Temple's bound by hand for the lowest Pᵉ level of charges −1, −1, +4 with masses 8, 1, ∞

Particles 1, 2 and 3 have charges −1, −1, +4 and masses 8, 1, ∞, and move in continuous space. With ħ = 1,
H = p₁²/16 + p₂²/2 − 4/r₁ − 4/r₂ + 1/r₁₂,
where r₁ and r₂ are measured from particle 3.
The Pᵉ sector has L = 1 and even parity. It has no s orbitals, so its continuum starts at E∞ = −16, the 2p energy of the pair (1, 3). Enclose its lowest level E₁ with a single exponential, relative to the binding energy B = E∞ − E₁.

Bounds are rounded outwards (lower ones down, upper ones up). Gaps and the final percentages come from the printed numbers.

The next level. Removing the positive term 1/r₁₂ lowers the first levels to −18 (2p2p), −152/9 (2p3p) and −16.5 (2p4p). On 2p2p and 2p3p, r₁₂ has the matrix D ≈ [1.2616, −0.43955; −0.43955, 3.1302], and by Cauchy–Schwarz 1/r₁₂ is at least the operator that is D⁻¹ on them and 0 elsewhere (Bazley's projection). Adding D⁻¹ to their energies gives [−17.16658, 0.11703; 0.11703, −16.55299], with eigenvalues −17.1881 and −16.5314. 2p4p and the higher states stay put, so, rounding down, E₂ ≥ −16.532. With no level in between, (H − E₁)(H + 16.532) ≥ 0, which is Temple's E₁ ≥ ⟨H⟩ − σ²/(−16.532 − ⟨H⟩) for a state with ⟨H⟩ < −16.532 and variance σ².

An uncorrelated function. Take φ = A exp(−16r₁ − 1.5r₂), with wⱼ = xⱼ + iyⱼ, A = w₁z₂ − z₁w₂ and θᵢ the angle at particle i:
Hφ/φ = −17.125 − 1/r₂ + 1/r₁₂.
Here ⟨1/r₂⟩ = 0.75 and ⟨1/r₁₂⟩ ≈ 0.74366, so ⟨H⟩ ≈ −17.12500 − 0.75000 + 0.74366 = −17.13134, which rounds up to −17.1313. Also ⟨1/r₁₂²⟩ ≈ 0.73218, ⟨1/r₂²⟩ = 0.75 and ⟨1/(r₂r₁₂)⟩ ≈ 0.73474. The covariances of 1/r₂ and 1/r₁₂ are
[0.18750, 0.17700; 0.17700, 0.17915].
Weighted by the coefficients in Hφ/φ, the diagonal gives 0.1875 + 0.1792 and the cross terms −0.3540, so σ² ≈ 0.0127. Subtracting 0.0127/0.5993 gives −17.1525 ≤ E₁ ≤ −17.1313.

A correlated function. Take φ = A exp(−16r₁ − 1.6r₂ + 0.05r₁₂):
Hφ/φ ≈ −17.2814063 − 0.8/r₂ + 0.8875/r₁₂ + 0.1 cos θ₁ + 0.08 cos θ₂.
Here ⟨1/r₂⟩ ≈ 0.775225, ⟨1/r₁₂⟩ ≈ 0.767797, ⟨cos θ₁⟩ ≈ 0.0990996 and ⟨cos θ₂⟩ ≈ 0.990996, so ⟨H⟩ ≈ −17.2814063 − 0.6201800 + 0.6814198 + 0.0099100 + 0.0792797 = −17.1309768, which rounds up to −17.13097. The covariances of 1/r₂, 1/r₁₂, cos θ₁ and cos θ₂ are
[0.20052, 0.18835, 0.023544, −0.0059190; 0.18835, 0.19045, −5.6731e-4, −0.0056731; 0.023544, −5.6731e-4, 0.19848, −7.0913e-4; −0.0059190, −0.0056731, −7.0913e-4, 4.6424e-4].
Weighted by the coefficients in Hφ/φ, the diagonal gives 0.128333 + 0.150009 + 0.001985 + 0.000003 and the cross terms −0.271384, so σ² ≈ 0.00895. Subtracting 0.00895/0.59897 gives −17.1460 ≤ E₁ ≤ −17.13097.

For scale, a separate calculation with 111 Hylleraas terms gives −17.13192130 ≤ E₁ ≤ −17.13192058, whose upper end gives B ≈ 1.13. These are several choices of exp(−αr₁ − βr₂ + γr₁₂), some tuned on a coarse grid:
choice | α, β, γ | E₁ ≤ | σ² | E₁ ≥ | gap/B
hydrogenic | 16, 2, 0 | −17.0146 | 0.309 | −17.655 | 0.57
tuned for ⟨H⟩ at γ = 0 | 16, 1.5, 0 | −17.1313 | 0.0127 | −17.1525 | 0.019
tuned for Temple at γ = 0 | 16, 1.5, 0 | −17.1313 | 0.0127 | −17.1525 | 0.019
tuned for ⟨H⟩ | 16, 1.6, 0.1 | −17.131476 | 0.00895 | −17.1465 | 0.013
tuned for Temple | 16, 1.6, 0.05 | −17.13097 | 0.00895 | −17.1460 | 0.013
exact cusps | 16, 2, 4/9 | −17.1202 | 0.155 | −17.384 | 0.23

One more term, ψ = (1 + t f) A exp(−16r₁ − 1.6r₂ + 0.05r₁₂), with t chosen for the lower bound:
f | t | E₁ ≤ | σ² | E₁ ≥ | gap/B
r₁₂ | 0.025 | −17.1315 | 0.00769 | −17.1444 | 0.011
r₂ | 0.032 | −17.13163 | 0.00808 | −17.1452 | 0.012
r₂² | 0.036 | −17.12874 | 0.00894 | −17.1438 | 0.013
(r₁₂ − r₂) | 0.022 | −17.1309 | 0.00846 | −17.1451 | 0.013
The table leaves out f = r₁₂², r₁r₂ cos θ₃, (r₁ − r₂)², r₁r₂ and r₁, each of which removes under 3% of the lower bound's error. For f = r₂², in Lehmann's form, E₁ ≥ −16.532 + ‖(H + 16.532)ψ‖²/⟨ψ|H + 16.532|ψ⟩ ≈ −16.532 − (0.36772 + 2.2901t + 4.2445t²)/(0.59898 + 3.8648t + 5.2330t²), which at t = 0.036 is at least −17.1438.

Measured from −17.13192058, that function's upper bound is 0.28% of B higher and its lower bound 1.1% lower, against 77% without repulsion. Bazley's small matrix itself gives E₁ ≥ −17.189, which is 5.1% lower.